The best order of 4 unequal ions in a linear harmonic trap

4 classical particles move on the x axis: 1 of kind A (charge q = 3, trap energy 1.5x²), 2 of kind B (charge q = 4, trap energy 2x²) and 1 of kind C (charge q = 6, trap energy 3x²). A pair at distance r adds qq′/r. Find the order in the ground state, and enclose its energy E₀.

Bounds, including the cost of other orders, are rounded outwards (lower ones down, upper ones up), and the closest rival's energy down and its slack up. Percentages come from the printed bounds.

Clusters first. Write each trap energy as kx²/2. The k total 17, so Lagrange's identity bounds the trap energy below by Σ_pairs kk′r²/34, and each pair can be minimized alone.
pair | number | energy | best r | minimum
AB | 2 | (6/17)r² + 12/r | 2.571 | 7.0004
AC | 1 | (9/17)r² + 18/r | 2.571 | 10.5006
BB | 1 | (8/17)r² + 16/r | 2.571 | 9.3339
BC | 2 | (12/17)r² + 24/r | 2.571 | 14.0008
So E₀ ≥ 61.83. The sum of a triple's three such pair energies has the minimum (certified as below) ABB 25.915 (×1), ACB 34.511 (×2), BCB 41.160 (×1). Each pair lies in 2 triples, and dividing the total by 2 gives E₀ ≥ 68.04.

In a fixed order each pair energy is convex in x′ − x, so it lies above its tangent at trial positions, a constant force qq′/r². The particles then decouple. With G the net force on one from the others, minimizing kx²/2 − Gx gives E ≥ E_trial − Σ (kx − G)²/(2k) for that whole order. Take ABCB at −2.61, −1.14, 0.52, 2.32. For each later particle, a row gives the distance, the pair energy and the force on that particle.
A₁ | 1.47, 8.1633, 5.553 | 3.13, 5.7508, 1.837 | 4.93, 2.4341, 0.494
B₂ | 1.66, 14.4578, 8.71 | 3.46, 4.6243, 1.336
C₃ | 1.8, 13.3333, 7.407
particle | G | kx | slack
A₁ | −7.884 | −7.83 | 0.00049
B₂ | −4.493 | −4.56 | 0.00056
C₃ | 3.14 | 3.12 | 3.3×10⁻⁵
B₄ | 9.237 | 9.28 | 0.00023
The rows' pair energies sum to 16.3482 + 19.0821 + 13.3333, and the trap adds 24.3934. The minimum for ABCB is therefore in [73.1556, 73.1570].

trial for ABCB | lower | upper | gap/E₀
equal spacing 1.6 from −2.6, matched to the equilibrium | 71.6 | 73.6 | 2.7%
equilibrium rounded to 0.1 | 72.99 | 73.19 | 0.27%
equilibrium rounded to 0.01 | 73.1556 | 73.1570 | 0.0019%
equilibrium rounded to 0.001 | 73.156687 | 73.156717 | 4.1×10⁻⁵%
Measured from the final upper bound, the cluster bounds leave 15% and 7.0%.

The closest rival, ACBB, taken at −2.56, −0.84, 0.81, 2.36, has the unbalanced forces 0.043, −0.035, −0.028, 0.059, so it can't go below its energy less its slack, 73.2316 − 0.0010 = 73.2306. Certifying all 6 orders (up to reflection) at their equilibria, in interval arithmetic, took under 0.01 s.
rank | order | spacings | E, at least
1 | ABCB | 1.48, 1.66, 1.80 | 73.156711
2 | ACBB | 1.72, 1.65, 1.55 | 73.2313
3 | BACB | 1.41, 1.51, 1.79 | 73.563
4 | ABBC | 1.46, 1.43, 1.70 | 74.038
5 | BABC | 1.39, 1.29, 1.69 | 74.48
6 | BBAC | 1.53, 1.28, 1.55 | 74.51
The first equilibrium's energy is at most 73.156712. So 73.156711 ≤ E₀ ≤ 73.156712, and the ground state is ABCB. Any inequivalent order costs at least 0.074 more, about 0.10% of E₀.